Cutting a 15-site piece of the square lattice into fragments: lower bounds in the attractive Hubbard model

The sites, with one orbital each, lie on a square grid:

 1   2
 3   4   5   6   7   8
 9  10  11      12  13
14  15

The 19 nearest-neighbour bonds are 1–2, 3–4–5–6–7–8, 9–10–11, 12–13, 14–15, 1–3, 2–4, 3–9, 4–10, 5–11, 7–12, 8–13, 9–14 and 10–15. The Hamiltonian is H = −t Σ hᵢⱼ + U Σ nᵢ↑nᵢ↓, where hᵢⱼ = Σσ (c†ᵢσ cⱼσ + h.c.) hops along a bond. Here t = 1 and U = −6, so energies are in units of t.

We bound E₀, the lowest energy of this finite lattice model with 10 electrons, using interacting pieces of at most six sites.

Bounds are rounded outwards (lower ones down, upper ones up, after a tiny safety margin that can shift even round values). Gaps and percentages come from the printed numbers.

From above, the best determinant found gives −34.777 and a matrix-product state of bond dimension 200 gives E₀ ≤ −36.341, with a hopping energy of −11.5. For a lower bound, put xᵢ = nᵢ − 1 and qᵢ = xᵢ²/2. Since Σxᵢ = −5, the on-site terms equal −6Σqᵢ + 15, and any multiple μ(Σxᵢ + 5) can be subtracted. If H is cut into pieces, E₀ is at least the sum of their lowest eigenvalues, each taken over all electron numbers N and spins S (Anderson's bound).

Start with the bonds. Each term is shared equally among those of the 19 pieces that contain it. Here μ = −1.2, which leaves a constant of 21. Like pieces share a row.

piece | how many | N, S | energy ≥
−h₁₂ − 3(q₁ + q₂) + 0.6(x₁ + x₂) | 4 | 0, 0 | −4.201
−h₁₃ − 3q₁ − 2q₃ + 0.6x₁ + 0.4x₃ | 7 | 2, 0 | −3.636
−h₂₄ − 3q₂ − 1.5q₄ + 0.6x₂ + 0.3x₄ | 3 | 2, 0 | −3.475
−h₃₄ − 2q₃ − 1.5q₄ + 0.4x₃ + 0.3x₄ | 3 | 2, 0 | −3.064
−h₃₉ − 2(q₃ + q₉) + 0.4(x₃ + x₉) | 1 | 2, 0 | −3.237
−h₄,₁₀ − 1.5(q₄ + q₁₀) + 0.3(x₄ + x₁₀) | 1 | 2, 0 | −2.887

So E₀ ≥ 21 − 4×4.201 − 7×3.636 − 3×3.475 − 3×3.064 − 3.237 − 2.887 = −46.997. The pieces' ground states disagree: ⟨q₂⟩ is 0.381 in {2, 4} but 0.500 in {1, 2} (the symmetry-averaged trial state has 0.453). Moving a little of a term to the piece where it contributes the higher energy raises the sum.

The next table tunes the shares, then adds a free-electron piece that spans the whole graph (its minimum is −Σ|one-electron levels|), and then lets overlapping pieces trade terms Sᵢ·Sⱼ, xᵢxⱼ and longer hops that cancel in the sum. Each entry has its own tuned μ. A linking piece is a bond that those rings miss, with its neighbours if that makes at most six.

pieces | how many | sites in each | equal | tuned | free piece | trades | gap/hopping energy | seconds
bonds | 19 | 2 | −46.93 | −45.47 | −43.23 | −43.23 | 60% | 1.5
stars (a site and its neighbours) | 15 | 3–5 | −42.10 | −38.94 | −38.94 | −38.68 | 20% | 3.7
connected triples | 33 | 3 | −44.11 | −41.30 | −40.83 | −39.93 | 31% | 8.5
squares with linking pieces | 7 | 4–5 | −39.32 | −38.29 | −38.29 | −38.20 | 16% | 2.1
connected sets of four | 55 | 4 | −42.31 | −38.35 | −38.35 | −38.04 | 15% | 81
fused squares (joined in pairs where they share a bond) with linking pieces | 6 | 4–6 | −38.95 | −37.40 | −37.40 | −37.33 | 8.6% | 11

For the fused squares with linking pieces, the three steps remove 59%, 0% and 3% of the equal shares' gap. The connected sets of four end above the squares with linking pieces, although the latter have up to five sites.

Here is a whole certificate on the fused squares with linking pieces, with the shares from the column “tuned” rounded. Here μ = −0.3, which leaves a constant of 16.5. A piece's slack is its mean in the trial state less its bound.

piece | copies | N, S | energy ≥ | slack
−(h₁₂ + h₁₃ + h₂₄) − 0.75h₃₄ − 0.5h₃₉ − 0.25h₄,₁₀ − 0.05h₉,₁₀ − 6(q₁ + q₂) − 6.2q₃ − 3.1q₄ + 0.15q₉ + 0.05q₁₀ + 0.3(x₁ + x₂) + 0.15x₃ + 0.2x₄ + 0.1x₉ | 1 | 5, 1/2 | −12.604 | 0.192
−0.2(h₃₄ + h₉,₁₀) − 0.05h₃₉ − 0.5(h₄₅ + h₄,₁₀) − 0.7h₅,₁₁ − h₁₀,₁₁ + 0.05q₃ − 2.4q₄ − 1.35q₅ − 0.2q₉ − 2.85q₁₀ − 5.85q₁₁ + 0.05(x₃ + x₄ + x₅) + 0.2x₁₀ + 0.3x₁₁ | 1 | 4, 0 | −7.878 | 0.357
−0.05h₃₄ − 0.45h₃₉ − 0.25h₄,₁₀ − 0.75h₉,₁₀ − (h₉,₁₄ + h₁₀,₁₅ + h₁₄,₁₅) + 0.15q₃ + 0.05q₄ − 5.95q₉ − 3.2q₁₀ − 6(q₁₄ + q₁₅) + 0.1(x₃ + x₁₀) + 0.2x₉ + 0.3(x₁₄ + x₁₅) | 1 | 4, 0 | −12.504 | 0.206
−0.5h₄₅ − 0.65h₅₆ − 0.3h₅,₁₁ − 0.2h₆₇ − 0.55q₄ − 4.75q₅ − 2.65q₆ + 0.05q₇ − 0.15q₁₁ + 0.05(x₄ + x₇) + 0.2x₅ + 0.15x₆ | 1 | 3, 1/2 | −4.843 | 0.175
−0.35h₅₆ − 0.8h₆₇ − 0.5(h₇₈ + h₇,₁₂) + 0.1q₅ − 3.35q₆ − 6.25q₇ − 0.8(q₈ + q₁₂) + 0.05x₅ + 0.15x₆ + 0.25x₇ + 0.1(x₈ + x₁₂) | 1 | 4, 0 | −6.617 | 0.158
−0.5(h₇₈ + h₇,₁₂) − (h₈,₁₃ + h₁₂,₁₃) + 0.2q₇ − 5.2(q₈ + q₁₂) − 6q₁₃ + 0.2(x₈ + x₁₂) + 0.3x₁₃ | 1 | 2, 0 | −9.533 | 0.051

So E₀ ≥ 16.5 − 12.604 − 7.878 − 12.504 − 4.843 − 6.617 − 9.533 = −37.479. The slacks add up to 1.139, which is this certificate's gap up to rounding, and 31% of that lies in the piece on {3, 4, 5, 9, 10, 11}. The best entry in the table of all the cuts gives −37.33 ≤ E₀ ≤ −36.341.